A one-dimensional cluster A₂B₂C with contact forces

The real line holds two bosons A of mass 4, two bosons B of mass 4 and one particle C of mass 5. H = Σpᵢ²/2mᵢ + Σgᵢⱼδ(xᵢ − xⱼ) over ten pairs (ħ = 1), where g(AA) = −1, g(AB) = −1, g(AC) = −1, g(BB) = −2 and g(BC) = −1. Is A₂B₂C stable, and where is the bottom E of its spectrum?

Decimal bounds, including those on the margin of stability, are rounded outwards (lower ones down, upper ones up). Percentages come from the printed bounds.

A pair of reduced mass μ has the cusp exp(−κ|x|), with κ = −μg: κ(AA) = 1 × 2 = 2, κ(AB) = 1 × 2 = 2, κ(AC) = 1 × 20/9 = 20/9, κ(BB) = 2 × 2 = 4 and κ(BC) = 1 × 20/9 = 20/9. So A₂ is bound at −½ × 2 × 1 = −1, AB is bound at −½ × 2 × 1 = −1, AC is bound at −½ × 20/9 × 1 = −10/9, B₂ is bound at −½ × 4 × 2 = −4 and BC is bound at −½ × 20/9 × 1 = −10/9.

Hall–Post: the internal kinetic energy is the sum of the pairs' relative ones with weights (mᵢ + mⱼ)/21, and each weight divides that pair's energy. That gives E ≥ −1/(8/21) − 4 × 1/(8/21) − 2 × (10/9)/(3/7) − 4/(8/21) − 2 × (10/9)/(3/7) = −7343/216 ≥ −33.9954.

Barta: E is at least the least Hψ/ψ of any positive ψ. The product ψ of the ten cusps cancels every δ, and decays in each gap at the rate a = Σκ of the pairs spanning it. With vᵢ = −∂ᵢ ln ψ/mᵢ, the 16 orderings up to reflection have
ordering | a | v | Hψ/ψ = −Σ½mv² | probability
AABBC | 74/9, 112/9, 44/3, 80/9 | −37/18, −19/18, −5/9, 13/9, 16/9 | −631/27 | 0.0768
AABCB | 74/9, 112/9, 44/3, 92/9 | −37/18, −19/18, −5/9, 8/9, 23/9 | −79/3 | 0.0668
AACBB | 74/9, 112/9, 112/9, 92/9 | −37/18, −19/18, 0, 5/9, 23/9 | −1973/81 | 0.0787
ABABC | 74/9, 130/9, 44/3, 80/9 | −37/18, −14/9, −1/18, 13/9, 16/9 | −685/27 | 0.0661
ABACB | 74/9, 130/9, 44/3, 92/9 | −37/18, −14/9, −1/18, 8/9, 23/9 | −85/3 | 0.0575
ABBAC | 74/9, 130/9, 38/3, 80/9 | −37/18, −14/9, 4/9, 17/18, 16/9 | −631/27 | 0.0766
ABBCA | 74/9, 130/9, 38/3, 74/9 | −37/18, −14/9, 4/9, 8/9, 37/18 | −217/9 | 0.0828
ABCAB | 74/9, 130/9, 130/9, 92/9 | −37/18, −14/9, 0, 19/18, 23/9 | −2315/81 | 0.0584
ABCBA | 74/9, 130/9, 130/9, 74/9 | −37/18, −14/9, 0, 14/9, 37/18 | −2153/81 | 0.0363
ACABB | 74/9, 38/3, 112/9, 92/9 | −37/18, −8/9, 1/18, 5/9, 23/9 | −217/9 | 0.0773
ACBAB | 74/9, 38/3, 130/9, 92/9 | −37/18, −8/9, −4/9, 19/18, 23/9 | −235/9 | 0.0666
BAABC | 92/9, 130/9, 44/3, 80/9 | −23/9, −19/18, −1/18, 13/9, 16/9 | −739/27 | 0.0532
BAACB | 92/9, 130/9, 44/3, 92/9 | −23/9, −19/18, −1/18, 8/9, 23/9 | −91/3 | 0.0463
BABAC | 92/9, 130/9, 38/3, 80/9 | −23/9, −19/18, 4/9, 17/18, 16/9 | −685/27 | 0.0616
BACAB | 92/9, 130/9, 130/9, 92/9 | −23/9, −19/18, 0, 19/18, 23/9 | −2477/81 | 0.0235
BBAAC | 92/9, 112/9, 38/3, 80/9 | −23/9, −5/9, −1/18, 17/18, 16/9 | −631/27 | 0.0715
The least value, in BACAB, proves E ≥ −2477/81 ≥ −30.5803. The probabilities go as 1/Πa, halved for ABCBA and BACAB with no separate mirror image, and averaging with their unrounded values gives E ≤ −25.6131.

The v need not be a gradient. Squaring ∂ᵢ + mᵢvᵢ proves E ≥ −max Σ½mv² whenever the separation speeds of two neighbours, before and after their exchange, add up to at least −2g: 2 for AA, 2 for AB, 2 for AC, 4 for BB and 2 for BC. The optimum rounds to this, with v reversed and negated in mirror images.
ordering | v | Σ½mv²
AABBC | −2.14, −1.14, −0.55, 1.45, 1.91 | 25.68865
AABCB | −2.1, −1.1, −0.41, 0.91, 2.45 | 25.65145
AACBB | −2.09, −1.09, −0.05, 0.63, 2.63 | 25.74625
ABABC | −2.12, −1.48, −0.07, 1.33, 1.87 | 25.65945
ABACB | −2.08, −1.36, −0.05, 0.91, 2.37 | 25.66105
ABBAC | −2.16, −1.6, 0.4, 1, 1.89 | 25.70145
ABBCA | −2.14, −1.58, 0.42, 0.98, 2.09 | 25.642
ABCAB | −2.07, −1.35, −0.01, 1.03, 2.38 | 25.66565
ABCBA | −2.09, −1.44, 0, 1.44, 2.09 | 25.7668
ACABB | −2.07, −0.96, 0, 0.64, 2.64 | 25.6322
ACBAB | −2.07, −0.96, −0.3, 1.06, 2.5 | 25.801
BAABC | −2.42, −1.06, −0.06, 1.24, 1.86 | 25.6914
BAACB | −2.33, −1.05, −0.05, 0.91, 2.29 | 25.62625
BABAC | −2.52, −1.08, 0.28, 0.98, 1.87 | 25.85345
BACAB | −2.32, −1.04, 0, 1.04, 2.32 | 25.856
BBAAC | −2.66, −0.66, −0.02, 0.98, 1.87 | 25.68625
In ABBCA, for instance, AB has 0.56 + 1.44 = 2 with BABCA, BB has 2 × 2 = 4, BC has 0.56 + 1.44 = 2 with ABCBA and CA has 1.11 + 0.89 = 2 with ABBAC. Hence E ≥ −25.856.

For an upper bound, let the rate in a gap depend freely on the two groups that it separates: a = 8.4 for A–AB₂C, 10 for B–A₂BC, 9.2 for C–A₂B₂, 12.7 for A₂–B₂C, 14.3 for AB–ABC, 13 for AC–AB₂, 12.8 for B₂–A₂C and 14.6 for BC–A₂B.
ordering | probability, rounded to sum to 1 | v | Σ½mv² | contacts Σga
AABBC | 0.0736 | −2.1, −1.075, −0.475, 1.35, 1.84 | 23.69 | −8.4 − 12.7 − 29.2 − 9.2 = −59.5
AABCB | 0.0677 | −2.1, −1.075, −0.475, 0.92, 2.5 | 26.20 | −8.4 − 12.7 − 14.6 − 10 = −45.7
AACBB | 0.0772 | −2.1, −1.075, −0.02, 0.7, 2.5 | 24.61 | −8.4 − 12.7 − 12.8 − 20 = −53.9
ABABC | 0.0653 | −2.1, −1.475, −0.075, 1.35, 1.84 | 25.29 | −8.4 − 14.3 − 14.6 − 9.2 = −46.5
ABACB | 0.0601 | −2.1, −1.475, −0.075, 0.92, 2.5 | 27.80 | −8.4 − 14.3 − 14.6 − 10 = −47.3
ABBAC | 0.0734 | −2.1, −1.475, 0.325, 0.95, 1.84 | 23.65 | −8.4 − 28.6 − 13 − 9.2 = −59.2
ABBCA | 0.0803 | −2.1, −1.475, 0.325, 0.92, 2.1 | 24.32 | −8.4 − 28.6 − 13 − 8.4 = −58.4
ABCAB | 0.0614 | −2.1, −1.475, 0, 1.075, 2.5 | 27.98 | −8.4 − 14.3 − 14.3 − 10 = −47
ABCBA | 0.0365 | −2.1, −1.475, 0, 1.475, 2.1 | 26.34 | −8.4 − 14.3 − 14.3 − 8.4 = −45.4
ACABB | 0.0754 | −2.1, −0.92, 0.05, 0.7, 2.5 | 24.42 | −8.4 − 13 − 12.8 − 20 = −54.2
ACBAB | 0.0675 | −2.1, −0.92, −0.325, 1.075, 2.5 | 25.96 | −8.4 − 13 − 14.3 − 10 = −45.7
BAABC | 0.0549 | −2.5, −1.075, −0.075, 1.35, 1.84 | 26.93 | −10 − 14.3 − 14.6 − 9.2 = −48.1
BAACB | 0.0505 | −2.5, −1.075, −0.075, 0.92, 2.5 | 29.44 | −10 − 14.3 − 14.6 − 10 = −48.9
BABAC | 0.0616 | −2.5, −1.075, 0.325, 0.95, 1.84 | 25.29 | −10 − 14.3 − 13 − 9.2 = −46.5
BACAB | 0.0258 | −2.5, −1.075, 0, 1.075, 2.5 | 29.62 | −10 − 14.3 − 14.3 − 10 = −48.6
BBAAC | 0.0688 | −2.5, −0.7, −0.05, 0.95, 1.84 | 23.75 | −20 − 12.8 − 13 − 9.2 = −55
The unrounded entries give E ≤ −25.6520, and sums of 3, 8 and 24 such functions, with identical particles told apart and then symmetrized, give −25.6657, −25.6723 and −25.6739 (2.2 s).

Against E ≤ −25.6739, relative gaps are 32% for Hall–Post, 19% for Barta and 0.10% for the unrounded v, whose bound is −25.7001 (50 ms). Uncertified, the optimum's multipliers (and the trial state) give probability 0.079 (0.081) to ABBCA, 0.076 (0.076) to AACBB and 0.074 (0.074) to ACABB, the trial state's three likeliest orderings, while ⟨δ⟩ is 4.22 (4.22) for AA, 4.43 (4.43) for AB, 4.46 (4.47) for AC, 5.57 (5.53) for BB and 4.70 (4.70) for BC.

The same bound on the fragments gives thresholds of at least −14.7545 for A + AB₂C, at least −14.1180 for C + A₂B₂, at least −10.5542 for B + A₂BC, at least −8.9085 for A₂ + B₂C, at least −8.6439 for AC + AB₂, at least −8.2960 for B₂ + A₂C, at least −5.2960 for AB + ABC and −46/9 for BC + A₂B. So A₂B₂C is stable, by at least 10.9194, or about 43% of |E|.